Is there a gap in a weighted Motzkin chain?

Each site of an infinite chain has the states |0⟩, |u⟩, |d⟩, and H = Σhᵢ, where hᵢ acts on 2 consecutive sites as P₁ + P₂ + P₃ + P₄, with orthogonal projectors on
P₁: |0u⟩ − 4|u0⟩
P₂: 2|d0⟩ − |0d⟩
P₃: |00⟩ − |ud⟩
P₄: |du⟩
Bound Δ, the infimum of the positive spectrum over all finite defects and domain walls between zero-energy states.

All bounds are rounded outwards (lower ones down, upper ones up). The percentage width comes from the printed bounds, as does the percentage after “at least”, which is rounded down.

The moves conserve the count N(u) − N(d). Up to period 3, the repeating patterns on which no term acts are u and d.

Upper bounds. H maps a finite defect in such patterns only to other shapes and positions of it, and any positive level among these is at least Δ (z is the Bloch phase per step, tried at ±1). A search of hundreds of defects for low levels gave these examples:
- …uuu 0 uuu… only hops, in steps of 1. On it 17H = 17 − 4z − 4z⁻¹. At z = 1 this is 9/17.
- …ddd 0 ddd… only hops, in steps of 1. On it 5H = 5 − 2z − 2z⁻¹. At z = 1 this is 1/5.

On 3 sites, h₁+h₂ splits the strings on which it acts into connected classes:
000 0ud u0d ud0: [[170,−85,0,−85], [−85,95,−40,0], [0,−40,194,−68], [−85,0,−68,221]]/170, characteristic polynomial 340x⁴ − 1360x³ + 1745x² − 770x + 49, eigenvalues 0.0759, 0.883, 1.12, 1.92
00u 0u0 u00 uud udu: [[19,−8,0,0,−17], [−8,34,−8,0,0], [0,−8,49,−17,0], [0,0,−17,17,0], [−17,0,0,0,51]]/34, characteristic polynomial (x − 1)(289x⁴ − 1156x³ + 1429x² − 546x + 64), eigenvalues 0.246, 0.302, 1, 1.70, …
00d 0d0 udd d00 dud: [[7,−4,−5,0,0], [−4,10,0,−4,0], [−5,0,5,0,0], [0,−4,0,13,−5], [0,0,0,−5,15]]/10, characteristic polynomial (x − 1)(100x⁴ − 400x³ + 484x² − 168x + 1), eigenvalues 0.00606, 0.585, 1, 1.41, …
0uu u0u uu0: [[1,−4,0], [−4,17,−4], [0,−4,16]]/17, eigenvalues 0, 13/17, 21/17
0du d0u du0: [[102,−34,0], [−34,73,−20], [0,−20,165]]/85, characteristic polynomial (x − 2)(85x² − 170x + 69), eigenvalues (85 − 4√85)/85, (85 + 4√85)/85, 2
0dd d0d dd0: [[1,−2,0], [−2,5,−2], [0,−2,4]]/5, eigenvalues 0, 3/5, 7/5
duu (and 1 more with this spectrum): 1

A short certificate, checked exactly, is M = 0.24{h₁,h₂} + 0.76{h₂,h₃} + {h₁,h₃} + ΣᵢΣ_P aᵢ(P) Pᵢ ≥ 0, where h = ΣP:
projector | a₁, a₂, a₃ | 1 − Σa
P₁ | 0.09, 0.79, 0.07 | 0.05
P₂ | 0.16, 0.45, 0.34 | 0.05
P₃ | 0.18, 0.36, 0.41 | 0.05
P₄ | 0.2, 0.3, 0.45 | 0.05
The anticommutators have total weight 1 at each distance up to 2, as in H², and farther terms commute and have products ≥ 0. So the translates of M add up to at most H² − 0.05H, and Δ ≥ 0.05.

Lower bounds. Let εₘ be the least nonzero level of m consecutive terms with open ends. Terms more than 1 apart commute, so their products are ≥ 0, and ‖h‖ ≤ 1. Squaring the block and adding its translates, as Knabe did, then gives Δ ≥ (mεₘ − 1)/(m − 1), which no length below makes positive. More flexibly, a semidefinite program makes Σᵢⱼhᵢhⱼ/(m − |i − j|) − γΣhᵢ/m + Y⊗1 − 1⊗Y ≥ 0 on the block, where Y acts on the excited states of m − 1 terms, within each class of strings that they connect. Over all translates Y cancels and only distant products are missing, so H² ≥ γH and Δ ≥ γ.
m | largest matrix | εₘ ≥ | in the class of | unknowns in Y | γ | seconds
2 | 5 | 0.00605 | 00d | 4 | fails (≈ −0.82) | 0.02
3 | 12 | 0.00629 | 00dd | 54 | 0.199999 | 0.07
4 | 30 | 0.00629 | 00ddd | – | not run | 0.02
5 | 76 | 0.00628 | 00dddd | – | not run | 0.06
6 | 196 | 0.00628 | 00ddddd | – | not run | 0.3

What mattered at m = 3. Each version of that inequality is limited by a worst block state (uncertified), whose products at distance 0, 1, … add up to about the best γ, in units of its energy. With Y = 0 it has 47, 51, 2% of its energy on successive terms, whereas Y forces equal shares.
version | % of its energy in the leading parts of h | products by distance | γ
Y = 0 | P₃: 46, P₂: 31, P₄: 23 | 1.000, −1.496, 0.024 | none
no products beyond distance 1 | P₁: 38, P₃: 36, P₂: 25, P₄: 1 | 1.000, −0.851 | 0.149
full | P₂: 100 | 1.000, −0.800, ≈0 | 0.199999

So 0.199999 ≤ Δ ≤ 1/5, a width of under 0.001% of the upper bound. The level ε₆ ≤ 0.00629, with 46, 51, 3, <1, ≈0, ≈0% of its energy on successive terms, lies at least 96% below Δ: the ends put it inside the bulk gap.